A moment hierarchy for spins 3/2 on a ring of 13 with third-neighbour bonds

All 13 sites have spin s = 3/2. H = Σ J Sᵢ·Sⱼ over 26 bonds:
J = 1 on the path 1–2–…–13, 1–4, 1–11, 1–13, 2–5, 2–12, 3–6, 3–13, 4–7, 5–8, 6–9, 7–10, 8–11, 9–12, 10–13
It has 6.7×10⁷ states and 26 site symmetries. Enclose its ground-state energy E₀.

Bounds are rounded outwards (lower ones down, upper ones up), and μ is rounded up. Gaps and percentages come from the printed bounds.

Luttinger–Tisza. The matrix J has det(x − J) = (x − 4)(x⁶ + 2x⁵ − 7x⁴ − 6x³ + 5x² + 5x + 1)². Its lowest eigenvalue is about −3.4389 (2-fold), so J + μ ⪰ 0 for μ = 3.439. Then H + ½Σ μSᵢ² is a sum of squares, and E₀ ≥ −½Σ μ s(s+1) = −½(13×3.439×3.75) ≥ −83.826. With s² instead, unentangled states have ⟨H⟩ ≥ −50.296.

Or split H into solvable pieces and their symmetry images, and add up the minima. S(A) sums the spins on the sites A:
  0.5 S₁·S(2,4,11,13) ≥ −0.5×(3/2)×(6 + 1) = −5.25 [13 images]
Pairs in several pieces get their full J: 2×0.5 = 1 on 1–2, 1–4 (and pairs equivalent by symmetry). So E₀ ≥ −13×5.25 = −68.25. Luttinger–Tisza's optimum would make 0.5 S₁·S(2,4,11,13) ≈ −6.4, below its minimum.

From above, couple spins of sizes a and b to c (a ⊗ b → c), step by step. In a coupled state Sᵢ acts as gᵢS(A) (projection theorem), with g = 1 at first. Joining A to B adds the energy K times the product S(A)·S(B), where K = Σ J gᵢgⱼ over the bonds between them:
  Align S(1,3) to 3: g = 1/2.
  Align S(2,4,6) to 9/2: g = 1/3.
  Align S(7,9) to 3: g = 1/2.
  Align S(10,12) to 3: g = 1/2.
  Align S(11,13) to 3: g = 1/2.
  S(7,9) with S₈, 3 ⊗ 3/2 → 3/2: product (3.75 − 12 − 3.75)/2 = −6, K = 2×1×(1/2) = 1, energy −6; g scales by (12 − 6)/3.75 = 8/5 and −3/5.
  S(2,4,6) with S₅, 9/2 ⊗ 3/2 → 3: product (12 − 24.75 − 3.75)/2 = −8.25, K = 3×1×(1/3) = 1, energy −8.25; g scales by (24.75 − 8.25)/12 = 11/8 and −3/8.
  S(7,8,9) with S(10,12), 3/2 ⊗ 3 → 3/2: product (3.75 − 3.75 − 12)/2 = −6, K = 3×1×(1/2)×(4/5) = 1.2, energy −7.2; g scales by (3.75 − 6)/3.75 = −3/5 and 8/5.
  S(7,8,9,10,12) with S(11,13), 3/2 ⊗ 3 → 3/2: product (3.75 − 3.75 − 12)/2 = −6, K = 1×(9/25)×(1/2) + 4×1×(1/2)×(4/5) = 1.78, energy −10.68; g scales by (3.75 − 6)/3.75 = −3/5 and 8/5.
  S(2,4,5,6) with S(7…13), 3 ⊗ 3/2 → 9/2: product (24.75 − 12 − 3.75)/2 = 4.5, K = 1×(−12/25)×(11/24) + 3×1×(36/125)×(11/24) + 1×(−3/8)×(−27/125) = 0.257, energy 1.1565; g scales by (12 + 4.5)/24.75 = 2/3 and 1/3.
  S(1,3) with S(2,4…13), 3 ⊗ 9/2 → 3/2: product (3.75 − 12 − 24.75)/2 = −16.5, K = 5×1×(11/36)×(1/2) + 3×1×(4/15)×(1/2) = 419/360, energy −4609/240.
So E₀ ≤ −6 − 8.25 − 7.2 − 10.68 + 1.1565 − 4609/240 < −50.177, with S = 3/2.

Matrix-product states of spin 1/2 keeping 10, 30, 100 and 300 multiplets (10 s) certify E₀ ≤ −57.983, −58.826, −58.919 and −58.920. From below, minimize ⟨H⟩ over moments that obey ⟨O†O⟩ ≥ 0 for O in a growing span of operators, and two commutator conditions that any ground state meets. Quadratics are Sᵢ·Sⱼ, Sᵢ×Sⱼ and the symmetric traceless tensors SᵢᵃSⱼᵇ (also with i = j). Gaps are relative to the best trial energy, −58.920:
  the identity and the 13 spins, which is Luttinger–Tisza with the best μ (6 moments, <0.1 s): E₀ ≥ −83.824, gap 42%
  + quadratics on the 26 bonds (67 moments, 0.1 s): E₀ ≥ −60.807, gap 3.2%
  + quadratics on 65 pairs within distance 2 (152 moments, 0.2 s): E₀ ≥ −60.367, gap 2.5%
  + quadratics on all 78 pairs (153 moments, 0.3 s): E₀ ≥ −60.147, gap 2.1%
  + ⟨[H, Sᵢ·Sⱼ×Sₖ]⟩ = 0 (153 moments, 0.2 s): E₀ ≥ −60.144, gap 2.1%
  + ⟨[O†, [H, O]]⟩ ≥ 0 (153 moments, 0.6 s): E₀ ≥ −59.864, gap 1.6%
  + Sᵢ(Sⱼ·Sₖ) and Sᵢ·Sⱼ×Sₖ on connected sites (1379 moments, 6 s): E₀ ≥ −59.315, gap 0.67%
So −4.5627 ≤ E₀/13 ≤ −4.5323. Entanglement gains at least −50.296 + 58.92 = 8.624, and the enclosure's width, 0.395, is 4.6% of that.

The quadratics gain 23.677 in reaching −60.147. That bound falls to −62.267 (9% of the gain lost) without Sᵢ·Sⱼ, falls to −74.098 (59% of the gain lost) without Sᵢ×Sⱼ and falls to −60.163 (under 1% of the gain lost) without the tensors.

Uncertified mean ⟨Sᵢ·Sⱼ⟩ in the last relaxation (trial state in brackets):
  distance 1: −2.59 (−2.58) on 13 pairs like 1–2, −1.97 (−1.96) on 13 pairs like 1–4
  distance 2: 1.96 (1.96) on 13 pairs like 1–3, 1.24 (1.24) on 13 pairs like 1–5, 0.26 (0.26) on 13 pairs like 1–7
  distance 3: −0.77 (−0.77) on 13 pairs like 1–6
The pieces' gap of 16% arises as the trial state's unrounded correlations give 0.5 S₁·S(2,4,11,13) ≈ −4.53 against −5.25.

With ⟨H⟩ at most the trial energy, quadratics and commutators certify that in any ground state ⟨Sᵢ·Sⱼ⟩, averaged over the 13 pairs like 1–4, is in [−2.1, −1.87], out of [−3.75, 2.25]. Likewise S(S+1) ≤ 3.5, so the total spin is 1/2.